Temple's bound with a proved gap for an 11-site piece of the triangular lattice in the Hubbard model

The sites, with one orbital each, lie on a triangular grid:

     1
   2   3       4   5
 6   7   8   9  10
              11

The 17 nearest-neighbour bonds are 1–2–3, 4–5, 6–7–8–9–10–11, 1–3, 2–6, 2–7, 3–7, 3–8, 4–9, 4–10, 5–10 and 9–11. The Hamiltonian is H = −t Σ hᵢⱼ + U Σ nᵢ↑nᵢ↓, where hᵢⱼ = Σσ (c†ᵢσ cⱼσ + h.c.) hops along a bond. Here t = 1 and U = 2, so energies are in units of t.

With six electrons and total spin 0, this finite lattice model has 9,075 multiplets, with energies E₀ ≤ E₁ ≤ …. We bound E₀ from both sides, using only products of the Hamiltonian with vectors.

Bounds are rounded outwards: lower ones (including Temple's ρ) down, and upper ones (the mean energies) up. Differences and percentages come from the printed numbers.

Temple's inequality says that a state with mean energy m and variance σ² gives E₀ ≥ m − σ²/(ρ − m), provided that m < ρ ≤ E₁. It follows from ⟨(H − E₀)(H − ρ)⟩ ≥ 0. A Ritz value for E₁ is an upper bound, so it can't serve as ρ. But the repulsion is positive, so no level Eⱼ falls as U grows, and at U = 0 all are known. The one-electron levels are −3.3247, −2.9354, −0.9534, −0.6180, −0.4411, 0.4626, 1.1536, 1.4728, 1.5035, 1.6180 and 2.0620. Listing their occupations from the lowest up, the free singlets begin:

level | occupations | energy
E₀ | 222 | −14.4270
E₁ | 2211 | −14.0916
E₂ | 22101 | −13.9147
E₃ | 2202 | −13.7562
E₄ | 22011 | −13.5793
E₅ | 22002 | −13.4024
E₆ | 221001 | −13.0110
E₇ | 220101 | −12.6756

The free E₁ gives ρ = −14.092, but at U = 2 the best trial state has m = −12.9902759, which is above it. So start from E₇ ≥ −12.676 and raise U in steps, with the start and the steps planned from the numerical low spectrum up to the final U. Eⱼ ≥ x means that at most j levels lie below x, so finding i of them in a window under x leaves at most j − i below the window, there and at all larger U. Residuals verify each value to 10⁻⁴ (0.2 s in all, without the planning).

U | known | eigenvalues found below that | conclusion
0.35 | E₇ ≥ −12.676 | −12.6986 | E₆ ≥ −12.699
0.8 | E₆ ≥ −12.699 | −12.7285 | E₅ ≥ −12.729
1.15 | E₅ ≥ −12.729 | −12.7478, −12.7962 | E₃ ≥ −12.797
1.4 | E₃ ≥ −12.797 | −12.8263 | E₂ ≥ −12.827
1.95 | E₂ ≥ −12.827 | −12.8495 | E₁ ≥ −12.850

So ρ = −12.850 is valid at U = 2, whereas such a chain from E₅ or E₆ is estimated to end near −13.61 or −13.15. The trial states are Lanczos vectors grown from the free ground singlet, which has Σ⟨nᵢ↑nᵢ↓⟩ = 2×0.0226 + 0.1171 + 2×0.0609 + 0.0770 + 0.0952 + 0.1836 + 0.1370 + 0.1023 + 0.0254 = 0.9046, and so m ≈ −14.4270 + 2×0.9046. The tridiagonal matrix begins with −12.62, −5.21, −3.80, −0.70, −0.96 on its diagonal and 1.48, 3.06, 5.39, 6.27 beside it. Lehmann's bound is Temple's for the vector of the same Krylov space that makes it highest. Widths are shares of the 0.373 that m gains in all.

Lanczos steps | m ≥ E₀ | σ² | ρ − m | Temple | width | Lehmann | width
0 | −12.617 | 2.20 | −0.233 | no bound | – | no bound | –
1 | −12.90428 | 0.336 | 0.05428 | −19.1 | 1661% | −18.7 | 1554%
2 | −12.946 | 0.151 | 0.096 | −14.52 | 422% | −14.04 | 293%
3 | −12.963 | 0.0783 | 0.113 | −13.66 | 187% | −13.37 | 109%
4 | −12.9739 | 0.0649 | 0.1239 | −13.50 | 141% | −13.20 | 61%
6 | −12.9851 | 0.0212 | 0.1351 | −13.15 | 44% | −13.050 | 17%
8 | −12.988 | 0.00516 | 0.138 | −13.026 | 10% | −13.006 | 4.8%
10 | −12.9897 | 0.00143 | 0.1397 | −13.000 | 2.8% | −12.9945 | 1.3%
12 | −12.9900 | 0.000778 | 0.1400 | −12.9956 | 1.5% | −12.9918 | 0.48%
15 | −12.99023 | 0.000183 | 0.14023 | −12.9916 | 0.37% | −12.99071 | 0.13%
20 | −12.9902759 | 0.0000083 | 0.1402759 | −12.990336 | 0.016% | −12.990300 | 0.0065%

Taking E₀ ≈ −12.9902759, after six steps the upper bound is off by 0.0052 and Temple's by 0.16. The inequality allows the admixed states to sit at ρ, 0.140 above E₀, while their typical excitation energy σ²/(m − E₀) is 0.0212/0.0052 ≈ 4.1. The numerical E₁ ≈ −12.824 in place of ρ would narrow Temple's last bracket by a factor of 1.19. Temple's last bound is −12.990336, and Lehmann's best gives −12.990300 ≤ E₀ ≤ −12.9902759. This singlet is nondegenerate, with the next at least 0.1402759 higher.